Thermal magnetization of the spin-½ Ising ferromagnet in a tilted field on the honeycomb lattice at T = 6

The infinite honeycomb lattice has sites A and B in each cell (x,y). The bonds are A–B, A–B(−1,0), A–B(0,−1) and their translates, where a bare letter means cell 0. Each site has Pauli matrices X, Y, Z, and H is the sum of −ZᵢZⱼ over bonds and −Xᵢ − 2 Zᵢ over sites. Bound ⟨Z₁⟩, where spin 1 is on A, in any equilibrium state at temperature T = 6 that has all of H's symmetries.

Bounds are rounded outwards (lower ones down, upper ones up), unless marked "about". Gaps come from the printed numbers.

In equilibrium no local operator a can lower the free energy, which gives the energy–entropy balance ⟨a†[H,a]⟩/T ≥ ⟨a†a⟩ ln(⟨a†a⟩/⟨aa†⟩). The right side is convex, and so at least its tangent (1 + t)⟨a†a⟩ − c⟨aa†⟩ whenever c ≥ eᵗ.

Number the nearby sites 2 = B, 3 = B(−1,0), 4 = B(0,−1), 5 = A(1,0), 6 = A(0,1). Then [H, X₁] = −2iY₁Z₂ − 2iY₁Z₃ − 2iY₁Z₄ − 4iY₁ and [H, Z₁] = 2iY₁, and so on. Symmetry, with complex conjugation, reduces the averages needed below to m₁ = ⟨Z₁⟩, m₂ = ⟨X₁⟩, m₃ = ⟨X₁Z₂⟩, m₄ = ⟨Z₁Z₂⟩, m₅ = ⟨Z₁Z₂Z₃⟩, m₆ = ⟨Z₂Z₃⟩ and m₇ = ⟨X₁X₂⟩. Each inequality is scaled to whole numbers.

For a lower bound:
a = X₂ + iY₂ + Z₂ − iZ₁Y₂ has ⟨a†a⟩ = 4 − 4m₁ + 2m₂ − 2m₃ + 2m₄, ⟨aa†⟩ = 4 − 2m₂ + 2m₃ − 2m₄ and ⟨a†[H,a]⟩ = −2m₁ + 4m₂ − 10m₃ + 10m₄ − 8m₅ + 8m₆, and with t = 1/4, c = 9/7 gives 6 + 196m₁ − 185m₂ + 143m₃ − 143m₄ − 56m₅ + 56m₆ ≥ 0.
a = X₂ + iY₂ − Z₁X₂ − iZ₁Y₂ has ⟨a†a⟩ = 4 − 8m₁ + 4m₄, ⟨aa†⟩ = 4 − 4m₄ and ⟨a†[H,a]⟩ = −8 + 8m₂ − 8m₃ + 8m₄ − 16m₅ + 16m₆, and with t = 1/4, c = 9/7 gives −25 + 210m₁ + 28m₂ − 28m₃ − 185m₄ − 56m₅ + 56m₆ ≥ 0.
a = X₂ + iY₂ + Z₁X₂ + iZ₁Y₂ has ⟨a†a⟩ = 4 − 4m₄, ⟨aa†⟩ = 4 + 8m₁ + 4m₄ and ⟨a†[H,a]⟩ = −24 − 16m₁ + 8m₂ + 40m₄ + 16m₅ − 16m₆, and with t = −1, c = 3/8 gives −15 + 2m₁ + 8m₂ + 49m₄ + 16m₅ − 16m₆ ≥ 0.
Stationarity, ⟨[H, Y₂]⟩ = 0, gives m₁ − 2m₂ − 3m₃ = 0.
Added with weights 3, 10, 46, 49, these make −922 + 2829m₁ − 5m₂ + 2m₃ − 25m₄ + 8m₅ − 8m₆ ≥ 0. As no m exceeds 1 in size, m₁ ≥ 38/123, about 0.309.

For an upper bound:
a = −iY₂ − Z₂ + iZ₁Y₂ + Z₁Z₂ has ⟨a†a⟩ = 4 − 4m₁ + 4m₂ − 4m₃, ⟨aa†⟩ = 4 − 4m₁ − 4m₂ + 4m₃ and ⟨a†[H,a]⟩ = 8 − 4m₁ + 12m₂ − 8m₃ + 4m₄ − 8m₅ + 4m₇, and with t = 1/2, c = 5/3 gives 3 − 2m₁ − 16m₂ + 17m₃ + m₄ − 2m₅ + m₇ ≥ 0.
a = X₂ − iY₂ − Z₁X₂ + iZ₁Y₂ has ⟨a†a⟩ = 4 − 4m₄, ⟨aa†⟩ = 4 − 8m₁ + 4m₄ and ⟨a†[H,a]⟩ = 8 + 16m₁ + 8m₂ + 8m₄ − 16m₅ − 16m₆, and with t = 1, c = 11/4 gives 13 − 58m₁ + 4m₂ + 61m₄ − 8m₅ − 8m₆ ≥ 0.
a = X₂ − iY₂ + Z₁X₂ − iZ₁Y₂ has ⟨a†a⟩ = 4 + 8m₁ + 4m₄, ⟨aa†⟩ = 4 − 4m₄ and ⟨a†[H,a]⟩ = 24 + 64m₁ + 8m₂ + 8m₃ + 40m₄ + 16m₅ + 16m₆, and with t = 3/2, c = 9/2 gives 9 − 7m₁ + m₂ + m₃ − 16m₄ + 2m₅ + 2m₆ ≥ 0.
Stationarity, ⟨[H, Y₂]⟩ = 0, gives m₁ − 2m₂ − 3m₃ = 0.
Added with weights 1, 5, 19, 12, these make 239 − 413m₁ − m₂ + 2m₄ − 4m₅ − 2m₆ + m₇ ≥ 0. As no m exceeds 1 in size, m₁ ≤ 249/413, about 0.603.

Imposing this for every a on k connected sites, at 12 equally spaced t up to ±1.1, with stationarity and positive density matrices on k + 1 sites, is a semidefinite program. Gaps are relative to the last interval's midpoint, 0.506.
k | shapes of k sites | unknown averages | m₁ ≥ | m₁ ≤ | gap | time
1 | 1 | 6 | −0.155 | 0.745 | 178% | 0.08 s
2 | 1 | 20 | 0.387 | 0.578 | 38% | 0.2 s
3 | 1 | 128 | 0.448 | 0.564 | 23% | 3 s

At k = 3, the range is [−0.680, 0.980] without the balance inequalities, [0.442, 0.980] with only the negative t, [0.268, 0.564] with only the positive t, and [0.431, 0.644] with four t up to ±0.9. Leaving out stationarity gives [0.441, 0.568]. At other temperatures, with the t spaced to suit, it is [0.091, 0.097] at T = 24, [0.199, 0.225] at T = 12, [0.821, 0.980] at T = 3 and [0.974, 0.980] at T = 3/2.